Periodic minorants for the fluxonium potential 0.125φ² + 6 cos φ + 0.6 cos 2φ

A Josephson junction shunted by an inductor, at half a flux quantum, has H = 4n² + V in units of its charging energy, with V = 0.125φ² + 6 cos φ + 0.6 cos 2φ. Here n = −i d/dφ, and φ runs over the whole line. Bound the two lowest levels, E₀ and E₁.

Bounds, including those on π² and E₁ − E₀, are rounded outwards (lower ones down, upper ones up). Gaps come from the printed numbers.

Replacing the cosines by −6.6 leaves an oscillator of frequency √2, so E₀ ≥ −5.90 and E₁ ≥ −4.48. To do better, take a whole number M, put z = cos(φ/M), and keep the first J of the positive terms in φ² = M²[2(1 − z) + (1/3)(1 − z)² + (4/45)(1 − z)³ + …], for |φ| ≤ πM. Neumann cuts at ±πM only lower the levels, so in each parity the lesser of the inner level and the least V outside is a lower bound. With M = 3, V > 4.425 outside, as π² > 9.8, and J = 1 gives V ≥ 19.2z⁶ − 28.8z⁴ + 24z³ + 10.8z² − 20.25z + 1.65 inside. The inner problem's lowest even and odd states ψ have the sign of a factor G, so μₜ = ∫zᵗGψ dφ are moments of a positive measure (Handy and Bessis). Write (H − E)Gh(z) = GR, with primes for d/dz. Then ∫GRψ dφ = 0 is their recursion.
For E₀, with G = 1 and μ₀ = 1:
  R = ((4/9)z² − 4/9)h″ + (4/9)zh′ + (19.2z⁶ − 28.8z⁴ + 24z³ + 10.8z² − 20.25z + 1.65 − E)h
  19.2μₜ₊₆ − 28.8μₜ₊₄ + 24μₜ₊₃ + 10.8μₜ₊₂ − 20.25μₜ₊₁ + [(1/180)(80t² + 297) − E]μₜ − (4/9)t(t − 1)μₜ₋₂ = 0
  μ₆ = (−33 + 20E + 405μ₁ − 216μ₂ − 480μ₃ + 576μ₄)/384
  μ₇ = (−377μ₁ + 180Eμ₁ + 3645μ₂ − 1944μ₃ − 4320μ₄ + 5184μ₅)/3456
  μ₈ = (−571 + 540E + 10935μ₁ − 7066μ₂ + 360Eμ₂ − 5670μ₃ + 11664μ₄ − 8640μ₅)/6912
At E = −1.67,
  h = z⁶ − 0.6z⁵ − 1.1z⁴ − 0.4z³ + 0.54z² + 0.47z + 0.15
  h′ = 6z⁵ − 3z⁴ − 4.4z³ − 1.2z² + 1.08z + 0.47
  h″ = 30z⁴ − 12z³ − 13.2z² − 2.4z + 1.08
  R = 19.2z¹² − 11.52z¹¹ − 49.92z¹⁰ + 33.6z⁹ + 38.448z⁸ − 32.586z⁷ − 2.682z⁶ + (26161/3000)z⁵ − (881/225)z⁴ + (439/3000)z³ + (21659/30000)z² − (18139/90000)z + 0.018
R is positive for −1 < z < 1, with minimum 0.0027 at z ≈ 0.642. As h > 0 too, the local energy E + R/h exceeds E, and E₀ > −1.67 (Barta).
For E₁, with G = sin(φ/6) and μ₀ = 1:
  R = ((4/9)z² − 4/9)h″ + ((8/9)z + 4/9)h′ + (19.2z⁶ − 28.8z⁴ + 24z³ + 10.8z² − 20.25z + 317/180 − E)h
  19.2μₜ₊₆ − 28.8μₜ₊₄ + 24μₜ₊₃ + 10.8μₜ₊₂ − 20.25μₜ₊₁ + [(1/180)(80t² + 80t + 317) − E]μₜ + (4/9)tμₜ₋₁ − (4/9)t(t − 1)μₜ₋₂ = 0
  μ₆ = (−317 + 180E + 3645μ₁ − 1944μ₂ − 4320μ₃ + 5184μ₄)/3456
  μ₇ = (−80 − 477μ₁ + 180Eμ₁ + 3645μ₂ − 1944μ₃ − 4320μ₄ + 5184μ₅)/3456
  μ₈ = (−631 + 540E + 10615μ₁ − 7426μ₂ + 360Eμ₂ − 5670μ₃ + 11664μ₄ − 8640μ₅)/6912
At E = −1.57,
  h = z⁸ + 3z⁷ − 7.4z⁵ − 7z⁴ + 0.8z³ + 6.47z² + 4.58z + 1.16
  h′ = 8z⁷ + 21z⁶ − 37z⁴ − 28z³ + 2.4z² + 12.94z + 4.58
  h″ = 56z⁶ + 126z⁵ − 148z³ − 84z² + 4.8z + 12.94
  R = 19.2z¹⁴ + 57.6z¹³ − 28.8z¹² − 204.48z¹¹ − 51.6z¹⁰ + 240.63z⁹ + (552623/4500)z⁸ − (213319/2250)z⁷ − (387763/4500)z⁶ − (24979/4500)z⁵ + (31729/1125)z⁴ + (4717/720)z³ − (16939/5625)z² − (6127/11250)z + 557/3750
R is positive for −1 < z < 1, with minimum 0.0044 at z ≈ 0.228. Also h > 0, so E₁ > −1.57.

The table has the best bounds found for other M and J too, each with an exactly checked h. Diagonalization guides the choice of M, E and the highest moment, and the times leave out the lower orders run first. The gap is from E₀'s lower bound to its best upper bound, which is given below, relative to E₁ − E₀ ≈ 0.0527.

M | J | highest moment in either parity | E₀ ≥ | E₁ ≥ | gap | seconds
3 | 1 | 20 | −1.57 | −1.52 | 2.4 | 0.4
3 | 2 | 24 | −1.467 | −1.415 | 0.47 | 0.5
4 | 1 | 32 | −1.515 | −1.464 | 1.4 | 1
4 | 3 | 32 | −1.4435 | −1.3909 | 0.024 | 1
5 | 4 | 48 | −1.442265 | −1.389545 | 8.6×10⁻⁴ | 5
6 | 8 | 56 | −1.4422196908 | −1.38949748 | 1.8×10⁻⁷ | 8

For M = 4 and J = 3 the potential is (3456z⁸ − 6912z⁶ + 6480z⁴ − 8z³ − 2970z² − 264z + 515)/45. Moments up to z⁸, z¹², z¹⁶, z²⁰, z²⁴ and z³² give E₀ ≥ −4.3, −2.29, −1.489, −1.461, −1.4441 and −1.4435.

From above, a Gaussian of variance v, and φ times it, have the energies
  1/v + 0.125v + 6 exp(−0.5v) + 0.6 exp(−2v)
  3/v + 0.375v + 6(1 − v) exp(−0.5v) + 0.6(1 − 4v) exp(−2v)

oscillator states of each parity | v | E₀ ≤ | E₁ ≤
1 | 6 | 1.22 | 1.26
4 | 1.4 | −1.4401 | −1.3844
12 | 1.4 | −1.4422184 | −1.3894963
45 | 1 | −1.4422196815 | −1.38949720

So the best bounds put the transition energy E₁ − E₀ in [0.052722201, 0.052722491].